The transverse-field Ising model on a 16-site fragment of the honeycomb lattice, at Γ = 1

With Pauli matrices on 16 sites, H = C − Γ Σ Xᵢ and C = Σ J ZᵢZⱼ over 17 bonds:
J = −1 on 1–3, 2–3, 3–4, 4–5, 4–6, 5–7, 6–8, 7–9, 8–9, 8–10, 9–11, 10–12, 11–13, 12–13, 12–15, 14–15, 15–16
Bound the lowest energy E₀.

Bounds are rounded outwards (lower ones down, upper ones up), and the values g(b) are rounded down before they are summed. Errors come from the printed bounds.

C is least, −17, in 2 configurations, such as all up. So −17 − 16×1 = −33 ≤ E₀ ≤ −17. Give each site half of its bonds' energy, of size at most ½Σ|J|. Xᵢ anticommutes with that, so E₀ ≥ −4×√(1² + 0.5²) − 6×√(1² + 1²) − 6×√(1² + 1.5²) ≥ −23.775.

No off-diagonal element is positive, so E₀ ≥ min Hψ/ψ over configurations, for any ψ > 0 (Barta). Take ψ = r^(C/2) with r = 0.659. If flipping site i raises C by 2bᵢ, then Hψ/ψ = Σ g(bᵢ) with g(b) = −b/2 − 0.659ᵇ, which is at least −1.787 at b = 3, −1.435 at 2, −1.159 at 1, −1 at 0, −1.018 at −1, −1.303 at −2, −1.995 at −3. The worst configuration at each value of C:
C | configurations | down spins of the worst | Hψ/ψ
−17 | 2 | {} | 6g(3) + 6g(2) + 4g(1) ≥ −23.968
−15 | 12 | {1} | 5g(3) + 6g(2) + 4g(1) + g(−1) ≥ −23.199
−13 | 70 | {1,2} | 5g(3) + 6g(2) + 2g(1) + 3g(−1) ≥ −22.917
−11 | 330 | {3} | 4g(3) + 6g(2) + 3g(1) + 2g(−1) + g(−3) ≥ −23.266
−9 | 1150 | {3,14} | 3g(3) + 6g(2) + 3g(1) + 3g(−1) + g(−3) ≥ −22.497
−7 | 3082 | {1,2,4} | 4g(3) + 4g(2) + 2g(1) + 2g(0) + 2g(−1) + 2g(−3) ≥ −23.232
−5 | 6302 | {3,15} | 2g(3) + 6g(2) + 2g(1) + 4g(−1) + 2g(−3) ≥ −22.564
−3 | 9810 | {3,5,6} | 3g(3) + 3g(2) + 3g(1) + g(0) + 2g(−1) + 2g(−2) + 2g(−3) ≥ −22.775
−1 | 12,010 | {1,2,4,8} | 2g(3) + 3g(2) + 3g(1) + 2g(0) + 2g(−1) + g(−2) + 3g(−3) ≥ −22.68
1 | 12,010 | {1,2,3,4,7,8,11} | 3g(3) + 4g(1) + 2g(0) + g(−1) + 4g(−2) + 2g(−3) ≥ −22.217
3 | 9810 | {1,2,4,7,8} | 2g(3) + 2g(2) + 2g(1) + g(0) + 3g(−1) + 3g(−2) + 3g(−3) ≥ −22.71
5 | 6302 | {1,4,7,8,11} | 2g(3) + 3g(1) + 2g(0) + 2g(−1) + 4g(−2) + 3g(−3) ≥ −22.284
7 | 3082 | {1,2,4,7,8,11} | 2g(3) + 2g(1) + 2g(0) + 2g(−1) + 4g(−2) + 4g(−3) ≥ −23.12
9 | 1150 | {4,7,8,11,12} | 6g(1) + 6g(−2) + 4g(−3) ≥ −22.752
11 | 330 | {3,5,6,9,10,13} | g(3) + 2g(1) + 3g(−1) + 6g(−2) + 4g(−3) ≥ −22.957
13 | 70 | {1,2,4,7,8,11,12} | 3g(1) + 2g(−1) + 6g(−2) + 5g(−3) ≥ −23.306
15 | 12 | {1,2,4,7,8,11,12,14} | g(1) + 4g(−1) + 6g(−2) + 5g(−3) ≥ −23.024
17 | 2 | {3,5,6,9,10,13,15} | 4g(−1) + 6g(−2) + 6g(−3) ≥ −23.86
So Barta's bound is E₀ ≥ −23.968.

The eigenvector certifies −21.41886 ≤ E₀ ≤ −21.41885. It has mean X ≈ 0.55, and weight ≈ 0.22 on the 2 minima of C. Optimized Barta and Rayleigh bounds, with sizes counted after symmetry, and errors from that upper end relative to the 4.41885 that it gains below −17:
  log ψ ∝ C (1 parameter): −23.947 (57%) and −20.593 (19%)
  a weight per bond (8 parameters, 0.1 s): −23.681 (51%) and −20.643 (18%)
  + ZᵢZⱼ at distance 2 (20 parameters, 0.5 s): −22.150 (17%) and −21.169 (5.7%)
  + all ZᵢZⱼ (50 parameters, 1 s): −21.854 (9.8%) and −21.340 (1.8%)
  + any function of each bᵢ (54 parameters, 2 s): −21.704 (6.5%) and −21.360 (1.3%)
Minimizing ⟨H⟩ subject only to ⟨O†O⟩ ≥ 0 needs no enumeration. It gives −21.928 (12%; 158 moments) with O spanned by 1 and single Paulis, −21.928 (12%; 294 moments) with bond ZZ too and −21.503 (1.9%; 1641 moments, 1 s) with all bond strings.

The two simple lower bounds at other fields, each retuned:
Γ | anticommutation ≥ | r | Barta ≥ | E₀ ≤
0.25 | −17.55 | 0.403 | −17.75 | −17.28
3 | −51.27 | 0.8503 | −51.29 | −49.43
10 | −161.03 | 0.9514 | −161.04 | −160.42